Two protons and two neutrons in the 0f7/2 shell with J = 0 and J = 1 pairing: bounds on the lowest T = 0 level

Two protons and two neutrons occupy one j = 7/2 orbit, a finite basis of 16 states, as in the simplest model of ⁴⁴Ti on a ⁴⁰Ca core. In MeV,
H = −n₀ − 0.25 n₁,
where n_J counts the pairs of angular momentum J = 0, …, 7 (isospin 1 for even J, 0 for odd). Bound E, the lowest of the 30 levels with isospin T = 0 and any total spin I.

Bounds are rounded outwards (lower ones down, upper ones up). Gaps and percentages come from the printed numbers.

⟨H⟩ depends only on the mean n_J ≥ 0, so minimizing it under any conditions that every state obeys bounds E from below. There are 4·3/2 = 6 pairs, so E ≥ 6·(−1) = −6. Written as a sum over pairs, T² fixes Y = n₀ + n₂ + n₄ + n₆ at T(T + 1)/2 + 3·4·2/8 = 3. These sum rules give −3.750, at n₀ = 3 and n₁ = 3.

The square of the rank-k multipole operator (k = 1, …, 7) can't be negative. Recoupled into pairs, it is G_k = 4 + 2 Σ R_k(J) n_J ≥ 0, with R_k(J) = −8(−1)^J{7/2 7/2 J; 7/2 7/2 k} (a 6j symbol). The isovector one (k ≥ 1) is G′_k = 12 + 2 (Σ_(J even) − 3 Σ_(J odd)) R_k(J) n_J ≥ 0. The SO(5) quasi-spin Casimir gives n₀ = [(4 − v)(18 − v)/4 + t(t + 1)]/8 at seniority v and reduced isospin t. State counting allows (v, t) = (0, 0), (2, 1) and (4, 0), with n₀ = 9/4, 5/4 and 0, so n₀ ≤ 9/4.

Of these 15 inequalities the minimum violates five. Each step imposes the violated one that raises the bound most. Only the closest runners-up are named, and bounds come from the unrounded minima.
1. Imposing n₀ ≤ 9/4 gives E ≥ −3.000, at n₀ = 9/4, n₁ = 3 and n₂ = 3/4. In its place, G₃ (which was −5.7) would give −3.051, G₅ (which was −2.3) would give −3.054 and G₁ (which was −7.6) would give −3.195.
2. G₃ = 4 − (462 n₀ + 286 n₁ + 22 n₂ − 186 n₃ − 202 n₄ + 6 n₅ + 238 n₆ − 98 n₇)/231 is −30/7 there. Imposing G₃ ≥ 0 gives E ≥ −2.565, at n₀ = 9/4, n₁ ≈ 1.26, n₃ ≈ 1.74 and n₄ = 3/4. In its place, G₁ (which was −7.3) would give −2.591 and G′₇ (which was −7.2) would give −2.652.
3. G₁ = 4 − (126 n₀ + 118 n₁ + 102 n₂ + 78 n₃ + 46 n₄ + 6 n₅ − 42 n₆ − 98 n₇)/63 is −5.56 there. Imposing G₁ ≥ 0 gives E ≥ −2.476, at n₀ = 9/4, n₁ = 37/41, n₃ ≈ 0.188, n₄ = 3/4 and n₇ ≈ 1.91. In its place, G₅ (which was −1.3) would give −2.485.
4. G₅ = 4 − (6006 n₀ + 286 n₁ − 3146 n₂ + 78 n₃ + 2678 n₄ − 2178 n₅ + 742 n₆ − 98 n₇)/3003 is −1.20 there. Imposing G₅ ≥ 0 gives E ≥ −2.399, at n₀ = 9/4, n₁ = 19/32, n₂ ≈ 0.603, n₃ = 3/8, n₄ ≈ 0.147 and n₇ = 65/32.
Now all 15 hold. The linear program's multipliers give a certificate, in which no term after the first is negative in this sector. Using Σ n_J = 6,
H = −307/128 + (1/32) n₅ + (33/208) n₆ + (721/1248) (9/4 − n₀) + (385/3328) G₃ + (3/208) G₁ + (33/512) G₅ + (101/2496) (Y − 3) ≥ −307/128.
Leaving out one group at a time, the linear program falls to −2.652 without the odd-rank G_k, and can spare seniority, the G′_k or the even-rank G_k.

Trial states in this sector bound E from above. The one of seniority 0, with n_J ≈ 2.25, 0.25, 0.14, 0.58, 0.25, 0.92, 0.36, 1.25, gives E ≤ −2.312. The best T = 0 vector in 72 determinants (20 ms), with n_J ≈ 2.24, 0.32, 0.20, 0.48, 0.28, 0.85, 0.28, 1.35, gives E ≤ −2.3204. The best vector's excess of 0.0786 MeV over −2.399 comes from the certificate's terms (multiplier times value in the unrounded state), led by (33/208)·0.278 for n₆ (56%), (1/32)·0.851 for n₅ (34%) and (721/1248)·0.00866 for (9/4 − n₀) (6%).

For O of the form a†a†a† (T1) or a†a†a (T2), the three-body terms of O†O + OO† ≥ 0 cancel, which leaves 37 matrix conditions on the n_J, of size ≤ 8. Step 4 violates twelve, above all T2 at rank 3/2 and isospin 1/2. That one implies −64 n₀ − 64 n₁ + 122 n₂ + 69 n₃ + 31 n₄ + 132 n₅ − 11 n₆ + 18 n₇ ≥ 0, where step 4 has −41, and this cut alone gives −2.381. With all 37, a minimum (uncertified) has n_J ≈ 2.24, 0.34, 0.21, 0.45, 0.30, 0.84, 0.25, 1.37.
conditions | E ≥ | gap | time
sum rules | −3.750 | 66% | <1 ms
linear program | −2.399 | 3.7% | 2 ms
+ T1 | −2.399 | 3.7% | 20 ms
+ T2 | −2.3228 | 0.11% | 60 ms
Gaps to the upper bound are shares of the 2.1508 MeV of binding below −0.1696, the mean energy of all T = 0 states. So −2.3228 ≤ E ≤ −2.3204 MeV, with the lower bound from the T2 row, whose own certificate isn't printed.

At fixed I, Σ J(J + 1) n_J is fixed too, and each spin gets its own two lower bounds and upper bound. Here are eight of them.
I | levels | linear program | + T1, T2 | E ≤
0 | 3 | −2.40 | −2.33 | −2.32
2 | 4 | −1.67 | −1.55 | −1.36
3 | 2 | −0.57 | −0.46 | −0.22
4 | 5 | −1.62 | −1.51 | −1.33
5 | 2 | −0.52 | −0.41 | −0.16
6 | 5 | −1.54 | −1.44 | −1.29
7 | 2 | −0.44 | −0.34 | −0.08
8 | 3 | −0.39 | −0.29 | −0.20
The lowest T = 0 level lies at or below −2.32. Run on all 11 possible spins, listed or not, the linear program proves that it has I = 0, the least bound among the rest being −1.67 at I = 2.